Lowest level of a dodecomino with free and attractive walls

· A B ·
C D E ·
F G H I
J K L ·

In the union of these 12 unit squares, a particle has the energy ∫|∇ψ|² + ∮αψ², so that ∂ψ/∂n + αψ = 0 on the boundary. Here α = −1 along the left of CFJ, the top of AB and the right of BE; and α = 0 (free, or Neumann) on every other wall. Bound the lowest eigenvalue λ, in the continuum. Then bound the probabilities of some well-occupied squares.

Bounds, including those on probabilities, are rounded outwards (lower ones down, upper ones up). Gaps and the probabilities' ranges come from the printed bounds.

A constant ψ gives λ ≤ (−1×7)/12 = −7/12. Along a straight run of squares, the energy per unit probability is at least the lowest level of an interval with the same length and end coefficients.

direction | runs | length | α at the ends | level ≥
along x | AB | 2 | −1, 0 | −1.0665
along x | CDE | 3 | −1, −1 | −1.1691
along x | FGHI | 4 | −1, 0 | −1.0014
along x | JKL | 3 | −1, 0 | −1.0097
along y | ADGK, BEHL | 4 | −1, 0 | −1.0014
along y | CFJ | 3 | 0, 0 | 0
along y | I | 1 | 0, 0 | 0

No square's two runs are cheaper than D's, so slicing gives λ ≥ −2.1705.

From above, try a piecewise bilinear ψ with these corner values:

 ·  5  8 20  ·
 1  1  3  7  ·
 1  0  1  1  0
 0  0  0  0  0
 0  0  0  0  ·

Summed over A to L, ∫|∇ψ|² = (160 + 934 + 4 + 28 + 136 + 4 + 4 + 6 + 4 + 0 + 0 + 0)/6 = 640/3 and ∫ψ² = (730 + 3700 + 22 + 70 + 388 + 4 + 4 + 12 + 4 + 0 + 0 + 0)/36 = 2467/18. The integral of ψ² is 1403/3 where α = −1. So λ ≤ −4578/2467 ≤ −1.855.

Hersch's method gives each shared edge its own number p, and adds p∫ψ² over that edge to the energy on one side and −p∫ψ² on the other, which changes nothing in total. Each square then separates into intervals with these Robin coefficients at their ends (α at walls), and λ is at least the lowest square's level. The table gives each interval's two coefficients and its ground state, with rounded constants and coordinates measured within the square, and adds up the exact levels, each rounded down.

square | x ends: ground state | y ends: ground state | level ≥
A | (0, −0.82): cosh(1.05x) | (1.23, −1): sinh(0.966y + 1.1) | −1.1010 − 0.9326 = −2.0336
B | (0.82, −1): cosh(1.03x + 1.1) | (1.07, −1): sinh(0.989y + 1.6) | −1.0595 − 0.9786 = −2.0381
C | (−1, −1.12): cosh(1.60x − 0.73) | (0.64, 0): cos(0.724(1−y)) | −2.5607 + 0.5240 = −2.0367
D | (1.12, −0.77): sinh(0.678x + 0.70) | (1.01, −1.23): cosh(1.25y + 1.1) | −0.4603 − 1.5668 = −2.0271
E | (0.77, −1): cosh(1.04x + 0.95) | (1.94, −1.07): sinh(0.973y + 0.55) | −1.0773 − 0.9471 = −2.0244
F | (−1, −0.23): cosh(1.26(1−x) − 0.18) | (0.57, −0.64): cosh(0.667y + 1.3) | −1.5928 − 0.4449 = −2.0377
G | (0.23, −0.88): cosh(1.03x + 0.23) | (1.19, −1.01): sinh(0.984y + 1.2) | −1.0691 − 0.9673 = −2.0364
H | (0.88, 1.27): cos(1.34x − 0.58) | (1.26, −1.94): cosh(1.96y + 0.76) | 1.7950 − 3.8293 = −2.0343
I | (−1.27, 0): cosh(1.43(1−x)) | (0, 0): 1 | −2.0327
J | (−1, 0.18): cosh(1.16(1−x) + 0.16) | (0, −0.57): cosh(0.835y) | −1.3364 − 0.6966 = −2.0330
K | (−0.18, 0.01): cosh(0.427(1−x) + 0.023) | (0, −1.19): cosh(1.36y) | −0.1820 − 1.8453 = −2.0273
L | (−0.01, 0): cosh(0.100(1−x)) | (0, −1.26): cosh(1.42y) | −0.0101 − 2.0087 = −2.0188

Hence λ ≥ −2.0381, set by B. Subdividing tightens this. Each row below uses the optimal p on its grid for the lower bound, and Rayleigh–Ritz with piecewise biquadratic functions for the upper one. Graded parts grow as 1:3:5:… from both ends.

parts per side | numbers p | functions | lower | upper | gap/(−upper) | time
1 | 16 | 65 | −2.0360 | −2.0233 | 0.63% | 8 ms
2 equal | 80 | 225 | −2.0323 | −2.0274 | 0.24% | 20 ms
4 graded | 352 | 833 | −2.0298 | −2.0284 | 0.069% | 40 ms
8 graded | 1472 | 3201 | −2.02896 | −2.02860 | 0.018% | 0.1 s
16 graded | 6016 | 12545 | −2.028720 | −2.028629 | 0.0045% | 0.7 s

Add a potential ±v where the ground state has probability P. As a trial state it gives λ(±v) ≤ λ ± vP, so with λ ≤ −2.028629, Hersch's lower bounds on λ(+v) and λ(−v) confine P.

place | v | λ(+v) ≥ | λ(−v) ≥ | proved range of P | best trial state
B | 0.05 | −1.991684 | −2.066155 | 73.8% to 75.1% | 74.5%
A | 0.05 | −2.021609 | −2.036132 | 14.0% to 15.1% | 14.5%
E | 0.1 | −2.020608 | −2.037214 | 8.0% to 8.6% | 8.3%